Handy–Bessis bounds for the well x⁶ − 0.25x³ − 0.5x² + 2x

A particle on the whole line has H = p² + V, with V = x⁶ − 0.25x³ − 0.5x² + 2x and ħ = 2m = 1. Bound the lowest level, E₀.

Bounds, including derived ones, are rounded outwards (lower ones down, upper ones up). Widths come from the printed numbers.

The lowest state has no node, so μₜ = ∫xᵗψ dx are the moments of a positive measure. For a test function h, (H − E)h = R with
  R = −h″ + (x⁶ − 0.25x³ − 0.5x² + 2x − E)h.
At E = E₀, ∫Rψ dx = 0. Taking h = xᵗ gives
  μₜ₊₆ − 0.25μₜ₊₃ − 0.5μₜ₊₂ + 2μₜ₊₁ − Eμₜ − t(t − 1)μₜ₋₂ = 0
With μ₀ = 1, in terms of E, μ₁, μ₂, μ₃, μ₄ and μ₅,
  μ₆ = E − 2μ₁ + 0.5μ₂ + 0.25μ₃
  μ₇ = Eμ₁ − 2μ₂ + 0.5μ₃ + 0.25μ₄
  μ₈ = 2 + Eμ₂ − 2μ₃ + 0.5μ₄ + 0.25μ₅
  μ₉ = (4E + 88μ₁ + 2μ₂ + μ₃ + 16Eμ₃ − 32μ₄ + 8μ₅)/16

Their Hankel matrix must be positive. For instance,
  μ₄μ₆ − μ₅² = Eμ₄ − 2μ₁μ₄ + 0.5μ₂μ₄ + 0.25μ₃μ₄ − μ₅² ≥ 0
Where that fails, some h has R > 0, which the integral above forbids at E₀. At E = −0.6,
  h = x⁴ + 2x³ − 4x² − 3x + 11
  h″ = 12x² + 12x − 8
  R = x¹⁰ + 2x⁹ − 4x⁸ − 3.25x⁷ + 10x⁶ + 2x⁵ + 7.35x⁴ − 8.05x³ − 25.9x² + 8.2x + 14.6
R is positive, with minimum 0.27 at x ≈ −0.847. As h > 0 too, the local energy E + R/h exceeds E, and E₀ > −0.6 (Barta).
At E = 2,
  h = x⁶ + 2x⁵ − 10x⁴ − 10x³ + 50x² + 20x − 70
  h″ = 30x⁴ + 40x³ − 120x² − 60x + 100
  R = x¹² + 2x¹¹ − 10x¹⁰ − 10.25x⁹ + 49x⁸ + 23.5x⁷ − 60.5x⁶ − 31.5x⁵ − 60x⁴ + 87.5x³ + 95x² − 120x + 40
R is positive, with minimum 3.0 at x ≈ 1.13. Here h changes sign at x ≈ −1.66 and 1.26. Kept only where h < 0, so that hR < 0, the test function is a trial state of energy below E, so E₀ < 2.
The table has the best bounds found as more moments are used, each with an exactly checked h. Diagonalization guides the search for E. The interval's width is relative to the first excitation energy, E₁ − E₀ ≈ 3.41.

moments up to | matrix size | E₀ | width | seconds
x⁶ | 4 | ≥ −1.6 | — | 0.02
x⁸ | 5 | ≥ −1.6 | — | 0.02
x¹⁰ | 6 | ≥ −0.5 | — | 0.03
x¹² | 7 | [0.34, 1.6] | 0.37 | 0.03
x¹⁴ | 8 | [0.34, 0.78] | 0.13 | 0.04
x¹⁶ | 9 | [0.54, 0.74] | 0.059 | 0.05
x²⁰ | 11 | [0.626, 0.663] | 0.011 | 0.08
x²⁴ | 13 | [0.6506, 0.6562] | 0.0016 | 0.1
x²⁸ | 15 | [0.65157, 0.65231] | 2.2×10⁻⁴ | 0.2
x³² | 17 | [0.65194, 0.652052] | 3.3×10⁻⁵ | 0.2
x⁴⁰ | 21 | [0.6520139, 0.6520161] | 6.5×10⁻⁷ | 0.4

Any positive factor may multiply both the measure and the test function, which changes the recursion. With moments up to x¹⁶, and factors scaled to the diagonalized state's size:

factor | E₀ | width
exp(−0.3x²) | [0.54, 0.688] | 0.043
exp(−0.6x²) | [0.59, 0.691] | 0.030
exp(−1.6x²) | [0.605, 0.671] | 0.019
exp(−0.14x⁴) | [0.631, 0.662] | 0.0091
exp(−0.3x⁴) | ≤ 0.72 | —
exp(−x⁴) | ≤ 0.88 | —

With the factor exp(−0.14x⁴),
  R = −h″ + 1.12x³h′ + (0.6864x⁶ − 0.25x³ + 1.18x² + 2x − E)h
  0.6864μₜ₊₆ − 0.25μₜ₊₃ + 0.02(56t + 59)μₜ₊₂ + 2μₜ₊₁ − Eμₜ − t(t − 1)μₜ₋₂ = 0
At E = 0.62,
  h = x⁸ + 6x⁷ − 60x⁵ + 6x⁴ + 257x³ − 220x² − 432x + 682
  h′ = 8x⁷ + 42x⁶ − 300x⁴ + 24x³ + 771x² − 440x − 432
  h″ = 56x⁶ + 252x⁵ − 1200x³ + 72x² + 1542x − 440
  R = 0.6864x¹⁴ + 4.1184x¹³ − 41.434x¹¹ + 12.7584x¹⁰ + 232.5248x⁹ − 124.628x⁸ − 708.5448x⁷ + 261.8348x⁶ + 1018.98x⁵ − 134.12x⁴ − 563.44x³ + 5.16x² + 89.84x + 17.16
R is positive, with minimum 2.4 at x ≈ −0.265. Also h > 0, so E₀ > 0.62.
At E = 0.71,
  h = x⁸ − 10x⁷ + 200x⁵ − 30x⁴ − 940x³ + 820x² + 1670x − 2370
  h′ = 8x⁷ − 70x⁶ + 1000x⁴ − 120x³ − 2820x² + 1640x + 1670
  h″ = 56x⁶ − 420x⁵ + 4000x³ − 360x² − 5640x + 1640
  R = 0.6864x¹⁴ − 6.864x¹³ + 137.03x¹¹ − 7.952x¹⁰ − 733.416x⁹ + 492.138x⁸ + 2516.888x⁷ − 1217.568x⁶ − 4254.6x⁵ + 528.2x⁴ + 2740.9x³ + 321.2x² − 285.7x + 42.7
R is positive, with minimum 3.7 at x ≈ −0.753. Here h changes sign at x ≈ −2.24 and 1.48, so E₀ < 0.71.

moments up to | E₀ with this factor | width | seconds
x⁶ | ≥ −0.7 | — | 0.02
x⁸ | [−0.7, 3.0] | 1.1 | 0.02
x¹⁰ | [0.24, 1.6] | 0.40 | 0.02
x¹² | [0.54, 0.79] | 0.073 | 0.04
x¹⁴ | [0.628, 0.695] | 0.020 | 0.05
x¹⁶ | [0.631, 0.662] | 0.0091 | 0.06
x²⁰ | [0.6503, 0.6531] | 8.2×10⁻⁴ | 0.09
x²⁴ | [0.65188, 0.65209] | 6.2×10⁻⁵ | 0.1
x²⁸ | [0.652003, 0.652022] | 5.6×10⁻⁶ | 0.2
x³² | [0.6520144, 0.65201577] | 4.0×10⁻⁷ | 0.2
x⁴⁰ | [0.65201526, 0.65201528] | 5.9×10⁻⁹ | 0.3

Let E* be the lowest level for V = x⁶ − 0.25x³ − 0.25x² + 2x. With test functions exp(−0.14x⁴) h,
  R = −h″ + 1.12x³h′ + (0.6864x⁶ − 0.25x³ + 1.43x² + 2x − E)h
  0.6864μₜ₊₆ − 0.25μₜ₊₃ + 0.01(112t + 143)μₜ₊₂ + 2μₜ₊₁ − Eμₜ − t(t − 1)μₜ₋₂ = 0
  μ₆ = (2500E − 5000μ₁ − 3575μ₂ + 625μ₃)/1716
  μ₇ = (2500Eμ₁ − 5000μ₂ − 6375μ₃ + 625μ₄)/1716
  μ₈ = (5000 + 2500Eμ₂ − 5000μ₃ − 9175μ₄ + 625μ₅)/1716
At E = 0.56,
  h = x⁶ − 10x⁵ + 20x⁴ + 100x³ − 130x² − 170x + 361
  h′ = 6x⁵ − 50x⁴ + 80x³ + 300x² − 260x − 170
  h″ = 30x⁴ − 200x³ + 240x² + 600x − 260
  R = 0.6864x¹² − 6.864x¹¹ + 13.728x¹⁰ + 68.39x⁹ − 78.582x⁸ − 189.988x⁷ + 320.4304x⁶ + 557.1x⁵ − 275.8x⁴ − 639.75x³ + 9.03x² + 217.2x + 57.84
R is positive, with minimum 1.8 at x ≈ −0.436. Also h > 0, so E* > 0.56.
At E = 0.9,
  h = x⁶ + 4x⁵ − 3x⁴ − 18x³ + 18x² + 31.5x − 40.4
  h′ = 6x⁵ + 20x⁴ − 12x³ − 54x² + 36x + 31.5
  h″ = 30x⁴ + 80x³ − 36x² − 108x + 36
  R = 0.6864x¹² + 2.7456x¹¹ − 2.0592x¹⁰ − 12.6052x⁹ + 19.5052x⁸ + 52.4916x⁷ − 33.86056x⁶ − 100.32x⁵ − 5.115x⁴ + 62.625x³ + 25.028x² − 1.15x + 0.36
R is positive, with minimum 0.35 at x ≈ 0.0213. Here h changes sign at x ≈ −1.98 and 1.23, so E* < 0.9.
Moments up to x⁴⁰ put E* in [0.75033873, 0.75033875], and E* − E₀ in [0.09832345, 0.09832349].